A ground-state bootstrap for a spin-½ chain with XX and Z terms

Each site n ∈ ℤ has a spin ½, with Pauli matrices Xₙ, Yₙ, Zₙ, and

H = Σₙ [−XₙXₙ₊₁ − Zₙ].

Without a trial state, bound ⟨XₙXₙ₊₁⟩ and the energy per site, e, in every translation-invariant ground state.

Bounds are rounded outwards (lower ones down, upper ones up). Widths and percentages come from the printed bounds.

A ground state is stationary and no local operator A can lower its energy, so ⟨[H, A]⟩ = 0 and ⟨A†[H, A]⟩ ≥ 0. Here

[H, Xₙ] = 2i(−Yₙ),
[H, Yₙ] = 2i(Xₙ − Xₙ₋₁Zₙ − ZₙXₙ₊₁),
[H, Zₙ] = 2i(Xₙ₋₁Yₙ + YₙXₙ₊₁).

A semidefinite program over locally translation-invariant density matrices on three spins gives only ⟨XₙXₙ₊₁⟩ ≥ −1. Each line adds one equation, or the real part of one inequality, rescaled and with its strings translated to the origin. It was picked for its gain and brevity, from up to 12 violated ones tried at that step. Its value at the previous optimum and the program's new bound follow. Any last steps that gained almost nothing are left out.
- A = 3Z₁ − iY₁X₂: ⟨Z₁ + 10X₁X₂ − 3X₁X₃⟩ ≥ 3 (was −13.00), and now ⟨XₙXₙ₊₁⟩ ≥ −0.015.
- A = X₁X₂ + Y₁Y₂ − Z₁Z₂: ⟨X₁X₂ + X₁X₃⟩ ≥ 0 (was −0.95), and now ⟨XₙXₙ₊₁⟩ ≥ 0.156.
- A = X₁Y₂: ⟨Z₁ − X₁X₂ + Y₁Y₂ + X₁Z₂X₃⟩ = 0 (was 0.44), and now ⟨XₙXₙ₊₁⟩ ≥ 0.166.
- A = 2X₁ + 2iY₁ − Z₁X₂: ⟨11Z₁ + 12X₁X₂ + 2Y₁Y₂ − 4X₁X₃ + 2X₁Z₂X₃⟩ ≥ 12 (was 10.56), and now ⟨XₙXₙ₊₁⟩ ≥ 0.221.

Starting afresh from ⟨XₙXₙ₊₁⟩ ≤ 1:
- A = 2X₁ + iY₁: ⟨5Z₁ + 2X₁X₂⟩ ≥ 4 (was 2.00), and now ⟨XₙXₙ₊₁⟩ ≤ 0.832.
- A = X₁Y₂: ⟨Z₁ − X₁X₂ + Y₁Y₂ + X₁Z₂X₃⟩ = 0 (was −0.36), and now ⟨XₙXₙ₊₁⟩ ≤ 0.779.

Starting afresh from e ≤ 1.334:
- A = Z₁ − 2X₁X₂ − 2iY₁X₂: ⟨9Z₁ + 6X₁X₂ − Y₁Y₂ − 4Z₁Z₂ − 2X₁X₃ + X₁Z₂X₃⟩ ≥ 6 (was −14.67), and now e ≤ −0.447.
- A = X₁ + X₁Z₂ + iY₁Z₂: ⟨Z₁ + 4X₁X₂ + 2Z₁Z₂ − 2Z₁X₂X₃⟩ ≥ 2 (was −0.76), and now e ≤ −0.850.
- A = 2X₂ + iY₂ + iZ₁Y₂: ⟨Z₁ + 2X₁X₂ + Z₁Z₂ + Z₁X₂X₃⟩ ≥ 2 (was 1.28), and now e ≤ −0.887.

The state may be averaged over complex conjugation and over the Pauli strings that commute with H, which settles many equations. With the remaining ones that fit the window (for single strings A within it), and the inequalities of all A on k adjacent spins, the bounds are as follows. Widths are those of e, relative to the estimate |e| ≈ 1.27323 from the trial state below.

spins | k | equations | ⟨XₙXₙ₊₁⟩ | e | width / |e| | time
3 | 2 | 2 | 0.224 to 0.763 | −1.334 to −1.111 | 18% | 0.08 s
4 | 3 | 12 | 0.353 to 0.698 | −1.307 to −1.207 | 7.9% | 0.3 s
5 | 3 | 56 | 0.415 to 0.685 | −1.295 to −1.231 | 5.0% | 0.7 s
6 | 3 | 240 | 0.455 to 0.682 | −1.288 to −1.244 | 3.5% | 12 s

A matrix-product state of bond dimension 16 has ⟨XₙXₙ₊₁⟩ = 0.6369 and proves e ≤ −1.27323. On six spins:

conditions | ⟨XₙXₙ₊₁⟩
equations only | −0.789 to 0.789
equations, k = 1 | 0.356 to 0.759
equations, k = 2 | 0.411 to 0.727
equations, k = 3 | 0.455 to 0.682
e ≤ −1.27323 only | 0.492 to 0.781
equations, k = 3, e ≤ −1.27323 | 0.572 to 0.682

The interval from commutators, of width 0.227, is 1.3 times narrower than the one from the trial energy, of width 0.289. On six spins positivity alone gives e ≥ −1.288, and commutators add nothing to these digits. Without a trial state, the best bounds are 0.455 ≤ ⟨XₙXₙ₊₁⟩ ≤ 0.682 and −1.288 ≤ e ≤ −1.244. They come from the first table's row for six spins. The programs' certificates are not printed.